A wire network of five cells at flux 3/10 per square

· 1 2 2 · ·
· 1 3 2 4 ·
1 1 1 1 5 5

Equal digits mark the unit squares of one cell, and thin wires follow the cells' outlines. With f = 3/10 flux quanta per square, bound the lowest eigenvalue λ of (−i d/ds − a)², where a is the vector potential along a wire and junctions are Kirchhoff. In a superconductor, λ sets the Little–Parks shift of Tc.

Bounds are rounded outwards (lower ones down, upper ones up). Percentages come from the printed bounds.

From the picture's lower left corner, the junctions are at A(2, 3), B(2, 2), C(4, 2), D(3, 1), E(4, 1), F(5, 1), G(4, 0). A ring of length P whose flux is δ from an integer costs at least (2πδ/P)². Share out each wire's kinetic energy among rings:

cells enclosed | wires | P | flux | level | share | share×level ≥
1 | AB AG BD′ DE EG | 14 | 9/5 | π²/1225 | 1/5 | 0.0016
3 | BD BD′ | 4 | 3/10 | 9π²/400 | 1/10 | 0.0222
4 | CE CF EF | 4 | 3/10 | 9π²/400 | 1/10 | 0.0222
5 | EF EG FG | 6 | 3/5 | 4π²/225 | 1/10 | 0.0175
1, 5 | AB AG BD′ DE EF FG | 18 | 12/5 | 4π²/2025 | 3/10 | 0.0058
2, 3 | AB AC BD′ CE DE | 8 | 6/5 | π²/400 | 2/5 | 0.0098
1, 2, 3, 5 | AC AG CE EF FG | 18 | 18/5 | 4π²/2025 | 1/2 | 0.0097

No wire's shares may exceed 1 in all, and each wire collects share×level from every ring through it. The phase θ is for later.

wire | cells beside it | ℓ | θ = 2πf∫x dy | share used | cost per probability
AB | 1, 2 | 1 | −6π/5 | 9/10 | 0.0016 + 0.0058 + 0.0098 = 0.0172
AC | 2 | 3 | −12π/5 | 9/10 | 0.0098 + 0.0097 = 0.0195
AG | 1 | 9 | −6π/5 | 1 | 0.0016 + 0.0058 + 0.0097 = 0.0171
BD | 2, 3 | 2 | −9π/5 | 1/10 | 0.0222
BD′ | 1, 3 | 2 | −6π/5 | 1 | 0.0016 + 0.0222 + 0.0058 + 0.0098 = 0.0394
CE | 2, 4 | 1 | −12π/5 | 1 | 0.0222 + 0.0098 + 0.0097 = 0.0417
CF | 4 | 2 | −3π | 1/10 | 0.0222
DE | 1, 2 | 1 | 0 | 9/10 | 0.0016 + 0.0058 + 0.0098 = 0.0172
EF | 4, 5 | 1 | 0 | 1 | 0.0222 + 0.0175 + 0.0058 + 0.0097 = 0.0552
EG | 1, 5 | 1 | −12π/5 | 3/10 | 0.0016 + 0.0175 = 0.0191
FG | 5 | 4 | −18π/5 | 9/10 | 0.0175 + 0.0058 + 0.0097 = 0.0330

The cheapest wire bounds the whole, so λ ≥ 0.0171, set by AG. From above, London's trial state has constant modulus. If its phase winds (2, 1, 0, 0, 1) times around the cells, its loop currents 2πj obey Kirchhoff's equations, with lengths as resistances and winding − flux as the source:

14j₁ − 2j₂ − 2j₃ − j₅ = 2 − 9/5
−2j₁ + 8j₂ − 2j₃ − j₄ = 1 − 9/10
−2j₁ − 2j₂ + 4j₃ = −3/10
−j₂ + 4j₄ − j₅ = −3/10
−j₁ − j₄ + 6j₅ = 1 − 3/5

Thus j ≈ (0.004930, −0.014225, −0.079648, −0.064366, 0.056761), and Σj×(right side) ≈ 0.065472. Times 4π², over the total length 27, this gives λ ≤ 0.09574. The windings (2, 1, 0, 0, 0) give the next-lowest value, 0.1893.

Solving on each wire gives an exact count. The levels below k² number Σ⌊kℓ/π⌋ plus the negative pivots of the Hermitian matrix with diagonal Σ cot kℓ and off-diagonals −Σexp(iθ)/sin kℓ.

Here every kℓ is below π, so only the pivots count.

k | pivots, A to G | count
0.2336 | 4.80, 4.28, 6.41, 6.46, 10.2, 4.53, 0.0058 | 0
0.2337 | 4.80, 4.28, 6.41, 6.46, 10.2, 4.52, −0.0028 | 1

The count gives 0.054568 ≤ λ ≤ 0.054616. The rings reach 31% of that upper bound, and London's exceeds it by 75%.

The three methods at this and other fields:

flux f | rings' bound, best shares | λ | London's bound | windings
1/20 | 0.0154 | 0.0336 to 0.0337 | 0.0369 | (0, 0, 0, 0, 0)
1/10 | 0.0242 | 0.0450 to 0.0451 | 0.0548 | (1, 0, 0, 0, 0)
1/5 | 0.0277 | 0.0584 to 0.0585 | 0.102 | (1, 1, 0, 0, 0)
3/10 | 0.0176 | 0.054568 to 0.054616 | 0.0958 | (2, 1, 0, 0, 1)
2/5 | 0.0253 | 0.0625 to 0.0626 | 0.178 | (3, 1, 0, 0, 1)
1/2 | 0.0452 | 0.0620 to 0.0621 | 0.196 | (3, 2, 0, 0, 1)